Where are the electrons of Fm⁵⁺?

The fermium ion Fm⁵⁺ has 95 electrons and a fixed nucleus, with H = Σᵢ(−½∇ᵢ² − 100/rᵢ) + W (continuum, nonrelativistic, atomic units), where W sums 1/rᵢⱼ over 4465 pairs. Let n count the electrons within R of the nucleus. Bound ⟨n⟩ in an exact ground state, of energy E, for R = 0.02, 0.067, 0.17, 0.47 and 2.1 bohr.

Bounds are rounded outwards (lower ones down, upper ones up). The gap and percentages come from the printed numbers.

The Hartree–Fock determinant [Rn] 5f⁹ ⁶H° gives E ≤ −31276. So for any number t, a lower bound L on H + tn gives, in the ground state, t⟨n⟩ ≥ L − E ≥ L + 31276. Smearing the 95 electrons to Gaussians of width s lowers their repulsion, and their difference from a screening charge (charges q shaped like exp(−r²/a²)) has a positive Coulomb energy. Dropping that square gives Onsager's inequality W ≥ Σᵢu(rᵢ) − D, with u(r) = maxₛ[Σq erf(r/√(a² + s²))/r − 1/(√(2π)s)] and D = ΣΣqq′/√(π(a² + a′²)). That leaves independent electrons, whose lowest levels we add up. At t = 0, (q, a) = (3.6, 0.021), (14.8, 0.075), (37.4, 0.23), (37.9, 0.71) gives D ≤ 11902.47 (the unrounded sum of self-energies near 246, 1165, 2426, 807 and cross terms near 772, 658, 217, 2582, 887, 2143). At a few radii, with one term for each Gaussian and the smeared electron's self-energy last, adding the terms as rounded:

r | best s | u(r) | screened charge 100 − ru
0.01 | 0.011 | 162 + 219 + 183 + 60 − 36 = 588 | 94.1
0.03 | 0.016 | 107 + 207 + 182 + 60 − 25 = 531 | 84.1
0.1 | 0.034 | 36.0 + 135.3 + 170.9 + 59.8 − 11.7 = 390.3 | 61.0
0.3 | 0.081 | 12.0 + 49.3 + 114.5 + 56.5 − 4.9 = 227.4 | 31.8
1 | 0.28 | 3.60 + 14.80 + 37.40 + 35.48 − 1.42 = 89.86 | 10.1
3 | 1.2 | 1.20 + 4.93 + 12.46 + 12.60 − 0.33 = 30.86 | 7.4

Lower bounds on the filled levels of −½∇² − 100/r + u are 1s² −4426.75, 2s² −788.20, 2p⁶ −766.88, 3s² −207.96, 3p⁶ −196.86, 3d¹⁰ −175.52, 4s² −57.11, 4p⁶ −51.73, 4d¹⁰ −41.49, 4f¹⁴ −27.21, 5s² −14.77, 5p⁶ −12.53, 5d¹⁰ −8.48, 6s² −4.28, 5f⁹ −3.61, 6p⁶ −3.61, so E ≥ −19856.13 − 11902.47 ≥ −31759. That gap, 483 or 1.5% of the upper bound's size, gets divided by t, so t can't be small, while a large t distorts the atom.

The term tn is a barrier of radius R for t > 0, which bounds the count from below, and a well for t < 0, which bounds it from above. The screening is refitted each time. The table has the best t tried from a round series, and, if that gives information, a smaller and a larger one.

R | t | L | count
0.02 | 1000 | −29841 | ≥ 1.4
0.02 | 2000 | −28114 | ≥ 1.5
0.02 | 5000 | −24369 | ≥ 1.3
0.02 | −1000 | −33886 | ≤ 2.7
0.02 | −2000 | −36261 | ≤ 2.5
0.02 | −5000 | −45653 | ≤ 2.9
0.067 | 200 | −29849 | ≥ 7.1
0.067 | 500 | −27336 | ≥ 7.8
0.067 | 1000 | −24333 | ≥ 6.9
0.067 | −200 | −33869 | ≤ 13.0
0.067 | −500 | −37482 | ≤ 12.5
0.067 | −1000 | −44851 | ≤ 13.6
0.17 | 70 | −29893 | ≥ 19.7
0.17 | 150 | −27970 | ≥ 22.0
0.17 | 300 | −25214 | ≥ 20.2
0.17 | −70 | −33805 | ≤ 36.2
0.17 | −150 | −36426 | ≤ 34.4
0.17 | −300 | −42151 | ≤ 36.3
0.47 | 20 | −30572 | ≥ 35.2
0.47 | 50 | −28942 | ≥ 46.6
0.47 | 100 | −26856 | ≥ 44.2
0.47 | −20 | −32998 | ≤ 86.1
0.47 | −50 | −35023 | ≤ 75.0
0.47 | −100 | −39141 | ≤ 78.7
2.1 | 15 | −30500 | ≥ 51.7
2.1 | 30 | −29411 | ≥ 62.1
2.1 | 70 | −26986 | ≥ 61.2
2.1 | −700 | −98256 | ≤ 95.7 (no information)

For the barrier of height 50 and radius 0.47, (q, a) = (4.1, 0.022), (16.7, 0.082), (25, 0.24), (47.2, 0.78) gives D ≤ 10132.89 and, per electron, the lower bounds 1s² −4410.66, 2s² −773.52, 2p⁶ −752.14, 3s² −189.84, 3p⁶ −179.10, 3d¹⁰ −158.84, 4s² −35.36, 4p⁶ −30.60, 4d¹⁰ −21.83, 5s² −15.80, 5p⁶ −13.35, 4f¹⁴ −10.65, 5d¹⁰ −8.77, 6s² −5.05, 6p⁶ −4.29, 6d⁹ −3.05, so H + tn ≥ −18808.29 − 10132.89 ≥ −28942. Hence ⟨n⟩ ≥ (−28942 + 31276)/50 ≥ 46.6. Keeping the screening of t = 0 would give only 39.9.

For the well of depth 50 and radius 0.47, (q, a) = (3.4, 0.02), (14.8, 0.073), (46.7, 0.25), (28.6, 0.5) gives D ≤ 13879.97 and, per electron, the lower bounds 1s² −4443.69, 2s² −807.05, 2p⁶ −785.56, 3s² −228.75, 3p⁶ −217.48, 3d¹⁰ −195.73, 4s² −81.00, 4p⁶ −75.47, 4d¹⁰ −64.93, 4f¹⁴ −50.17, 5s² −14.15, 5p⁶ −11.80, 5d¹⁰ −7.75, 6s² −4.28, 5g¹⁵ −3.76, so H + tn ≥ −21142.58 − 13879.97 ≥ −35023. Hence ⟨n⟩ ≤ (−35023 + 31276)/(−50) ≤ 75.0. Keeping the screening of t = 0 would give only 80.3.

Taking the best rows, and that the count lies between 0 and 95:

R | subshells with ⟨r⟩ < R | determinant's count | certified count | enclosed charge 100 − ⟨n⟩
0.02 | 1s | 2.0 | 1.5 to 2.5 | 97.5 to 98.5
0.067 | 1s 2s 2p | 9.9 | 7.8 to 12.5 | 87.5 to 92.2
0.17 | 1s 2s 2p 3s 3p 3d | 27.5 | 22.0 to 34.4 | 65.6 to 78.0
0.47 | 1s 2s 2p 3s 3p 3d 4s 4p 4d 4f | 60.0 | 46.6 to 75.0 | 25.0 to 53.4
2.1 | 1s 2s 2p 3s 3p 3d 4s 4p 4d 4f 5s 5p 5d 5f 6s 6p | 94.0 | 62.1 to 95.0 | 5.0 to 37.9

The intervals span 50%, 47%, 45%, 47% and 35% of the determinant's counts. On average at most 32.9 electrons lie beyond 2.1 bohr.